A quantum dot of 15 unit cubes in four layers

Layer 1:
· · · ·
· · · ·
· · · ·
A · · ·

Layer 2:
B · · ·
C · · ·
D E · ·
F · · ·

Layer 3:
· · · ·
G · · ·
H I J ·
K · · ·

Layer 4:
· · · ·
· · · ·
L M N O
· · · ·

Layers are stacked along z, with x to the right and y up the page. Bound the lowest eigenvalue λ of the continuum −∇² in the union of A to O, with ψ = 0 on its surface. Where is the coarse lower bound's slack?

Bounds are rounded outwards (lower ones down, upper ones up). Gaps come from the printed bounds.

Enlarging the dot lowers λ, so the enclosing 4×4×4 box gives λ ≥ π²(1/16 + 1/16 + 1/16) ≥ 1.850. The ball of the same volume 15, with a radius just under 1.5300, lies lower too (Faber–Krahn), so λ ≥ π²/1.5300² ≥ 4.216. Along a wall-to-wall chord of length ℓ, the kinetic energy is at least π²/ℓ² per unit probability. Summed over the axis-parallel chords through a point, 1/ℓ² is 1/9 + 1/9 + 1/9 = 1/3 in H; 1/16 + 1/9 + 1/4 = 61/144 in D; 1/16 + 1/9 + 1 = 169/144 in F, L and M; 1/9 + 1/9 + 1 = 11/9 in I and K; 1/16 + 1/4 + 1 = 21/16 in C and N; 1/9 + 1/4 + 1 = 49/36 in E, G and J; and no less in A, B and O. So λ ≥ π²/3 ≥ 3.289.

A plane section, which costs at least its own lowest level (certified separately), can replace two of the chords. Each cube then pays for its section and for the chord normal to it.

normal | sections and their lower bounds | a cheapest cube | λ ≥
x | ABCDFGHKL 3.14; EIM 10.96; JN 12.33; O 19.73 | L: 3.14 + π²/16 | 3.75
y | DEHIJLMNO 2.69; AFK 10.96; CG 12.33; B 19.73 | D: 2.69 + π²/16 | 3.30
z | GHIJK 8.00; BCDEF 8.03; LMNO 10.48; A 19.73 | H: 8.00 + π²/9 | 9.09

The inscribed 1×3×2 box CDFGHK gives λ ≤ 49π²/36 ≤ 13.44. A better trial state mixes the normalized ground states of three boxes, each extended by zero: u₁ on CDFGHK (1×3×2, level 13.44), u₂ on DEHILM (2×1×3, level 13.44) and u₃ on HIJLMN (3×1×2, level 13.44). Where they overlap, (∫uᵢuⱼ, ∫∇uᵢ·∇uⱼ) is (0.348, 1.63) for u₁u₂; (0.0816, −0.0223) for u₁u₃; (0.656, 7.92) for u₂u₃. These are rounded to the safe side, and ψ = 10u₁ + 9u₂ + 2u₃ has ∫ψ² ≥ 274.52 and ∫|∇ψ|² ≤ 3064.028, so λ ≤ 11.17.

Hersch's method gives each shared face its own number p, and adds p∫ψ² over that face to the energy on one side and −p∫ψ² on the other, which changes nothing in total. Each cube then separates into intervals with these Robin coefficients at their ends (∞ at walls), and λ is at least the lowest cube's level. The table gives each interval's two coefficients and its ground state, with rounded constants and coordinates measured within the cube, and adds up the exact levels, each rounded down.

cube | x ends: ground state | y | z | level ≥
A | (∞, ∞): sin(πx) | (∞, ∞): sin(πy) | (∞, −3.2): sinh(3.19z) | 9.86 + 9.86 − 10.18 = 9.54
B | (∞, ∞): sin(πx) | (−3.2, ∞): sinh(3.19(1−y)) | (∞, ∞): sin(πz) | 9.86 − 10.18 + 9.86 = 9.54
C | (∞, ∞): sin(πx) | (−1.6, 3.2): sinh(1.55(1−y) + 0.53) | (∞, −0.3): sin(1.35z) | 9.86 − 2.41 + 1.82 = 9.27
D | (∞, 1.6): sin(2.20x) | (1.4, 1.6): cos(1.54y − 0.74) | (∞, −0.2): sin(1.43z) | 4.83 + 2.37 + 2.05 = 9.25
E | (−1.6, ∞): sinh(1.43(1−x)) | (∞, ∞): sin(πy) | (∞, −0.5): sin(1.17z) | −2.04 + 9.86 + 1.35 = 9.17
F | (∞, ∞): sin(πx) | (∞, −1.4): sinh(1.14y) | (3.2, −0.4): sin(0.875z + 0.27) | 9.86 − 1.31 + 0.76 = 9.31
G | (∞, ∞): sin(πx) | (−2, ∞): sinh(1.92(1−y)) | (0.3, ∞): sin(1.74(1−z)) | 9.86 − 3.67 + 3.03 = 9.22
H | (∞, 1.5): sin(2.17x) | (2, 2): cos(1.72y − 0.86) | (0.2, 2.1): sin(1.21(1−z) + 0.52) | 4.72 + 2.96 + 1.46 = 9.14
I | (−1.5, 2.1): sinh(1.47(1−x) + 0.87) | (∞, ∞): sin(πy) | (0.5, 1.2): cos(1.19z − 0.40) | −2.17 + 9.86 + 1.41 = 9.10
J | (−2.1, ∞): sinh(2.03(1−x)) | (∞, ∞): sin(πy) | (∞, 0.6): sin(1.88z) | −4.12 + 9.86 + 3.53 = 9.27
K | (∞, ∞): sin(πx) | (∞, −2): sinh(1.92y) | (0.4, ∞): sin(1.79(1−z)) | 9.86 − 3.67 + 3.20 = 9.39
L | (∞, 0.6): sin(1.88x) | (∞, ∞): sin(πy) | (−2.1, ∞): sinh(2.03(1−z)) | 3.53 + 9.86 − 4.12 = 9.27
M | (−0.6, 1.4): sinh(0.178(1−x) + 0.13) | (∞, ∞): sin(πy) | (−1.2, ∞): sinh(0.790(1−z)) | −0.04 + 9.86 − 0.63 = 9.19
N | (−1.4, 3.2): sinh(1.32(1−x) + 0.44) | (∞, ∞): sin(πy) | (−0.6, ∞): sin(1.05(1−z)) | −1.75 + 9.86 + 1.10 = 9.21
O | (−3.2, ∞): sinh(3.19(1−x)) | (∞, ∞): sin(πy) | (∞, ∞): sin(πz) | −10.18 + 9.86 + 9.86 = 9.54

Hence λ ≥ 9.10, set by I, which beats the planes' 9.09. Subdividing tightens this. Each row below uses the optimal p on its grid for the lower bound, and Rayleigh–Ritz with piecewise triquadratic functions for the upper one. Graded parts grow as 1:3:5 from both ends.

parts per side | numbers p | functions | lower | upper | gap/upper | time
1 | 19 | 39 | 9.21 | 10.27 | 10% | 7 ms
2 equal | 256 | 591 | 9.35 | 10.10 | 7.4% | 30 ms
4 equal | 2464 | 6111 | 9.64 | 10.02 | 3.8% | 0.3 s
4 graded | 2464 | 6111 | 9.74 | 9.99 | 2.5% | 0.4 s
6 graded | 8784 | 22319 | 9.84 | 9.98 | 1.4% | 3.1 s

With undivided cubes, the best p makes all 15 levels equal, and their Lagrange multipliers act as probabilities. On the best trial state the 15 inequalities have a total slack of 9.98 − 9.21 ≈ 0.77. The shares, uncertified, are:

cube | multiplier | trial probability | slack
H | 37.3% | 38.5% | 49.3%
D | 21.2% | 23.2% | 24.6%
I | 13.5% | 12.5% | 6.1%
E | 5.8% | 5.6% | 2.7%
G | 4.6% | 4.1% | 4.7%
K | 4.4% | 4.1% | 4.7%
F | 3.9% | 3.4% | 3.4%
C | 3.5% | 3.3% | 2.4%
L | 2.8% | 2.6% | 1.3%
M | 2.3% | 2.1% | 0.2%
the other five together | 0.7% | 0.6% | 0.6%